Band bottom of a base-centred orthorhombic array of antidots with space group Cmcm

A particle in the infinite continuum has H = −∇²/(4π²) + V. The cell is spanned by perpendicular vectors of lengths 1, 0.8 and 1.25, with the extra translation (1/2, 1/2, 0). With centres in fractional coordinates, V = 3 in balls of radius 0.25 centred at (0, 0.4, 3/4) and (0, 0.6, 1/4); and V = 0 elsewhere. Bound its least energy E₀.

Bounds are rounded outwards (lower ones down, upper ones up), and each term in a sum's upper bound is rounded up. Percentage widths come from the printed numbers.

The balls fill f = 4×(4π/3)×0.25³ ≈ 0.2617994 of the cell. So ⟨V⟩ ≈ 0.785398, its variance is σ² ≈ 1.739, and 0 ≤ E₀ ≤ 0.786. Wave vectors are listed in the reciprocal basis, so exp(2πi G·r) is periodic for integers G = (h, j, l) with h + j even, and |G|² = h² + 1.5625j² + 0.64l². The ground state is periodic, and every wave but the constant has kinetic energy t = |G|² ≥ 0.64. Temple's bound fails, since 0.64 doesn't exceed ⟨V⟩. Capping all those t at 0.64 lowers H to 0.64 + V minus 0.64 times the projector on the constant. So E is a lower bound if 0.64 + V − E is positive, with harmonic mean at least 0.64. At E = 0.143 that mean is 1/(0.2617994/3.497 + 0.7382006/0.497) ≈ 0.6410.

The Fourier coefficients are V(G) = V f F S, where F = 3(sin x − x cos x)/x³ at x = 2π|G| × radius, and S is the mean of exp(−2πi G·r) over the centres. Let w sum |V(G)|² over a set of equivalent G, so that by Parseval the w total σ². Among the first shells, it vanishes for (0, 0, 1), (2, 0, 1) and (0, 0, 3). Off the constant, H ≥ t, so by the Schur complement any E below 0.64 with Σ w/(t − E) ≤ ⟨V⟩ − E is a lower bound. Try E = 0.246, with F and w calculated from unrounded values:

G | count | t | x | F | S | w | w/(t − 0.246) ≤
(0, 0, 2) | 2 | 2.56 | 2.51 | 0.495 | −1 | 0.30267 | 0.1308
(1, 1, 0) | 4 | 2.5625 | 2.51 | 0.495 | −0.809 | 0.3956 | 0.1708
(1, 1, 1) | 8 | 3.2025 | 2.81 | 0.403 | 0.588 | 0.2768 | 0.0937
(2, 0, 0) | 2 | 4 | 3.14 | 0.304 | 1 | 0.1140 | 0.0304
(1, 1, 2) | 8 | 5.1225 | 3.56 | 0.191 | 0.809 | 0.1172 | 0.0241

The remaining 0.533, or 31% of σ², has t ≥ 6.25 and adds at most 0.0888. The total, 0.5386, is under ⟨V⟩ − E ≥ 0.5393, so E₀ ≥ 0.246, which beats 0.143.

Now keep all waves below t = Λ, and write [g] for a function's matrix in them. Schur's bound subtracts ([V²] − [V]²)/(Λ − E) from [V]. Capping the kinetic energy at Λ replaces [V] by [1/(Λ + V − E)]⁻¹ − Λ + E, since a positive g is at least [1/g]⁻¹. Either way, E is a lower bound if t plus that matrix has no eigenvalue below E.

waves | Λ | Ritz (upper) | Schur | capped | width/(⟨V⟩ − E₀) | time
1 | 0.640 | 0.79 | −0.61 | 0.14 | 221% | 5 ms
17 | 4 | 0.521 | 0.392 | 0.433 | 30% | 6 ms
43 | 8.32 | 0.507 | 0.454 | 0.466 | 14% | 9 ms
157 | 17.6 | 0.494 | 0.481 | 0.482 | 4.1% | 40 ms
399 | 33.3 | 0.4920 | 0.4868 | 0.4870 | 1.7% | 0.3 s
979 | 61.6 | 0.4910 | 0.4889 | 0.4889 | 0.71% | 2.4 s

So 0.4889 ≤ E₀ ≤ 0.4910. The table's percentages take ⟨V⟩ − E₀ as 0.294398. From 157 waves on, the width falls about as Λ^−1.4. The Ritz state has kinetic energy 0.19, and 10% of its weight in the balls, which fill 26%.

Second-order perturbation theory has Σw/t ≈ 0.1182 + 0.1544 + 0.0864 + 0.0285 + 0.0229, plus at most 0.0853. Its energy, in [0.289, 0.375], is provably too low.

At other strengths:

V scaled by | ⟨V⟩ | capped, one wave | E₀ from 399 waves
−1 | −0.785 | −2.557 | [−1.3537, −1.3447]
0.25 | 0.196 | 0.097 | [0.1715, 0.1720]
1 | 0.785 | 0.143 | [0.4870, 0.4920]
4 | 3.142 | 0.161 | [0.893, 0.926]